The one-dimensional exponential model of H₄

Four electrons on a continuous line repel by w(r) = exp(−r/3), in atomic units. Fixed nuclei of charges 1, 1, 1 and 1 at x = −4.5, −1.5, 1.5 and 4.5 attract each with v(x) = −exp(−|x + 4.5|/3) − exp(−|x + 1.5|/3) − exp(−|x − 1.5|/3) − exp(−|x − 4.5|/3). E is the lowest singlet, and E′ the second singlet. Nuclear repulsion is not included.

Bounds, including those on v, orbital energies and Onsager's cost, are rounded outwards (lower ones down, upper ones up). Gaps and the percentage recovered come from the printed numbers.

Cutting the line at ±17 with Neumann conditions can only lower E, and v ≥ −0.025 outside. With one, two, three or four electrons out there, their repulsion dropped and the rest bounded as below, the energy is at least −3.687 − 0.025 = −3.712, −2.871 − 2 × 0.025 = −2.921, −1.655 − 3 × 0.025 = −1.730 or −4 × 0.025 = −0.100. So a lower bound for |x| < 17 holds on the whole line, up to −3.712.

At the nuclei, v(1.5) = −exp(−2) − exp(−1) − 1 − exp(−1) = −1.871 and v(4.5) = −exp(−3) − exp(−2) − exp(−1) − 1 = −1.553. Inside the cuts, orbitals 1 to 6 have energies of at least −1.655, −1.476, −1.265, −1.103, −0.838, −0.618. Dropping w gives E ≥ −2 × 1.655 − 2 × 1.476 = −6.262.

Onsager: w is positive definite, so the four electrons with countercharges 0.8, 0.9, 0.9 and 0.8 at −4.5, −1.5, 1.5 and 4.5 have energy ≥ 0, self-terms included. In place of their repulsion, v becomes −0.2 exp(−|x + 4.5|/3) − 0.1 exp(−|x + 1.5|/3) − 0.1 exp(−|x − 1.5|/3) − 0.2 exp(−|x − 4.5|/3), at a cost of ½(4 + 0.8² + 0.9² + 0.9² + 0.8²)w(0) + 2.25w(3) + 1.44w(6) + 0.64w(9) ≤ 4.505. The new levels inside the cuts give E ≥ −2 × 0.206 − 2 × 0.154 − 4.505 = −5.225, recovering 50% of w's effect (about 2.09).

A preliminary trial state gives E ≤ −4.17. Bazley's inequality w ≥ P[P(w + c)⁻¹P]⁻¹P − c holds for any projection P and shift c > 0. If P keeps the orbital products with energy under the cutoff −4.17 + 6c, all others stay at or above −4.17, and a finite matrix gives the bound. Projected singly, the pairs in the orbitals (1,1,2,2), even or odd under exchange, would trade means for harmonic means:
pair | number | ⟨w⟩ | 1/⟨1/(w + 0.05)⟩ − 0.05
(1,1) even | 1 | 0.587 | 0.485
(1,2) odd | 3 | 0.476 − 0.143 ≈ 0.333 | 0.271
(1,2) even | 1 | 0.476 + 0.143 ≈ 0.619 | 0.520
(2,2) even | 1 | 0.454 | 0.290
First order is about −6.262 + 0.587 + 3 × 0.333 + 0.619 + 0.454 ≈ −3.603. The cutoff −3.87 keeps 307 singlets and gives −4.179. The best trial state's main configurations in the first eight orbitals have these uncertified weights.
orbitals | energy | in that matrix's lowest state | in the best trial state
(1,1,2,2) | −2 × 1.655 − 2 × 1.476 = −6.262 | 0.2455 | 0.2431
(1,1,2,4) | −2 × 1.655 − 1.476 − 1.103 = −5.889 | 0.2261 | 0.2256
(1,2,2,3) | −1.655 − 2 × 1.476 − 1.265 = −5.872 | 0.2083 | 0.2068
(1,2,3,4) | −1.655 − 1.476 − 1.265 − 1.103 = −5.499 | 0.0733 | 0.0733
(1,1,3,3) | −2 × 1.655 − 2 × 1.265 = −5.840 | 0.0523 | 0.0528
(1,1,2,6) | −2 × 1.655 − 1.476 − 0.618 = −5.404 | 0.0315 | 0.0316
(1,2,2,5) | −1.655 − 2 × 1.476 − 0.838 = −5.445 | 0.0296 | 0.0297
all others | – | 0.1334 | 0.1371

Rayleigh–Ritz with walls at ±17 gives upper bounds, and gaps are relative to w's effect, 2.09.
c | cutoff | Neumann states | lower | upper | gap | time
0.05 | −3.87 | 307 | −4.1781 | −4.1754 | 0.13% | 0.36 s
0.2 | −2.97 | 1099 | −4.1772 | −4.1759 | 0.062% | 1.5 s
So −4.1772 ≤ E ≤ −4.1759. The trial state has ⟨Σw⟩ ≈ 1.65 and largest natural occupations 1.866, 1.729, 0.276, 0.117, with 1.02, 0.98, 0.98 and 1.02 electrons nearest to x = −4.5, −1.5, 1.5 and 4.5.

The same method encloses the other state.
state | bound without w (inside the cuts) | main orbitals and weight | lower | upper | minus E
second singlet | −6.051 | (1,1,3,3), 19% | −4.0393 | −4.0381 | [0.1366, 0.1391]

Moving the four nuclei gives:
spacings | nuclear repulsion | that plus E | E′ − E
2, 2, 2 | 3w(2) + 2w(4) + w(6) = 2.2028 | [−2.7890, −2.7861] | [0.2914, 0.2986]
2.5, 2.5, 2.5 | 3w(2.5) + 2w(5) + w(7.5) = 1.7636 | [−2.7830, −2.7809] | [0.2039, 0.2093]
3, 3, 3 | 3w(3) + 2w(6) + w(9) = 1.424096 | [−2.7532, −2.7518] | [0.1366, 0.1391]
3.5, 3.5, 3.5 | 3w(3.5) + 2w(7) + w(10.5) = 1.1584 | [−2.7206, −2.7194] | [0.0847, 0.0873]
4.5, 4.5, 4.5 | 3w(4.5) + 2w(9) + w(13.5) = 0.7801 | [−2.67613, −2.67561] | [0.02458, 0.02720]
The total rises at each step outwards.